Six impenetrable particles of unequal masses

Point particles of masses 2, 3, 1, 4, 4 and 3 keep that order in a hard box of length 1. H = −Σ(1/mᵢ)∂ᵢ², and ψ vanishes at every contact, so this is a billiard in a 6-simplex. Bound its ground energy E, in units of π².

Bounds are rounded outwards (lower ones down, upper ones up). Percentages come from the printed bounds.

Equal masses m are free fermions with E = 91/m, and adding mass lowers E, so 91/4 ≤ E ≤ 91.

Let s₀, …, s₆ be the gaps. Their product φ is positive, and its local energy Hφ/φ, whose minimum is a lower bound (Barta), is 1/(s₀s₁) + 2/(3s₁s₂) + 2/(s₂s₃) + 1/(2s₃s₄) + 1/(2s₄s₅) + 2/(3s₅s₆). Apply AM–GM with the weights (7, 3, 8, 3, 4, 6)/31. The resulting monomial is least at s = (7, 10, 11, 11, 7, 10, 6)/62, so π²E ≥ 8×31³/(6⁶·7¹⁴·8⁸·9³·10²⁰·11²²·12³·14⁷·16⁴·18⁶)^(1/31), or E ≥ 23.95.

Dropping the kinetic energy of every (k + 1)-th particle turns it into a wall that may stand anywhere. A block between walls costs e/length², and by Hölder the blocks together cost at least (Σ∛e)³. Unequal blocks are triangles and tetrahedra, certified by finite elements. Their e and all cube roots are rounded down.

k | frozen particles | blocks' masses and e | cost
1 | 1, 3, 5 | (3) 1/3; (4) 1/4; (3) 1/3 | (0.693 + 0.629 + 0.693)³ ≥ 8.181
1 | 2, 4, 6 | (2) 1/2; (1) 1; (4) 1/4 | (0.793 + 1 + 0.629)³ ≥ 14.20
2 | 1, 4 | (3, 1) 3.111; (4, 3) 1.450 | (1.459 + 1.131)³ ≥ 17.37
2 | 2, 5 | (2) 1/2; (1, 4) 2.812; (3) 1/3 | (0.793 + 1.411 + 0.693)³ ≥ 24.31
2 | 3, 6 | (2, 3) 2.062; (4, 4) 5/4 | (1.272 + 1.077)³ ≥ 12.96
3 | 1, 5 | (3, 1, 4) 6.515; (3) 1/3 | (1.867 + 0.693)³ ≥ 16.77
3 | 2, 6 | (2) 1/2; (1, 4, 4) 6.327 | (0.793 + 1.849)³ ≥ 18.44
3 | 3 | (2, 3) 2.062; (4, 4, 3) 3.888 | (1.272 + 1.572)³ ≥ 23.00
3 | 4 | (2, 3, 1) 8.346; (4, 3) 1.450 | (2.028 + 1.131)³ ≥ 31.52

Each particle moves in k of its k + 1 rows, so E ≥ 8.181 + 14.20 ≥ 22.38, E ≥ (17.37 + 24.31 + 12.96)/2 ≥ 27.32 and E ≥ (16.77 + 18.44 + 23.00 + 31.52)/3 ≥ 29.91. From above, try Πsᵃ, with a power a for each gap.

gap | adjacent Σ1/m | a | Σ(1/m)/(2a − 1) | mean s
s₀ | 1/2 | 5/4 | 1/3 | 3.5/27 = 0.130
s₁ | 1/2 + 1/3 = 5/6 | 3/2 | 5/12 | 4/27 = 0.148
s₂ | 1/3 + 1 = 4/3 | 7/4 | 8/15 | 4.5/27 = 0.167
s₃ | 1 + 1/4 = 5/4 | 7/4 | 1/2 | 4.5/27 = 0.167
s₄ | 1/4 + 1/4 = 1/2 | 5/4 | 1/3 | 3.5/27 = 0.130
s₅ | 1/4 + 1/3 = 7/12 | 5/4 | 7/18 | 3.5/27 = 0.130
s₆ | 1/3 | 5/4 | 2/9 | 3.5/27 = 0.130

With Σ(2a + 1) = 27 and the fourth column's sum, Dirichlet's integral gives π²E ≤ 26×25×(491/180)/4. A polynomial factor improves on it:

degree | terms | E ≤ | excess over 31.52 | time
0 | 1 | 44.92 | 43% | 4 ms
1 | 7 | 44.28 | 40% | 4 ms
2 | 28 | 40.87 | 30% | 5 ms
3 | 84 | 39.98 | 27% | 9 ms

So 31.52 ≤ E ≤ 39.98, where the lower bound is the cost of freezing particle 4, since each row is a bound by itself. The last trial state has the mean gaps (0.127, 0.151, 0.177, 0.174, 0.128, 0.132, 0.111).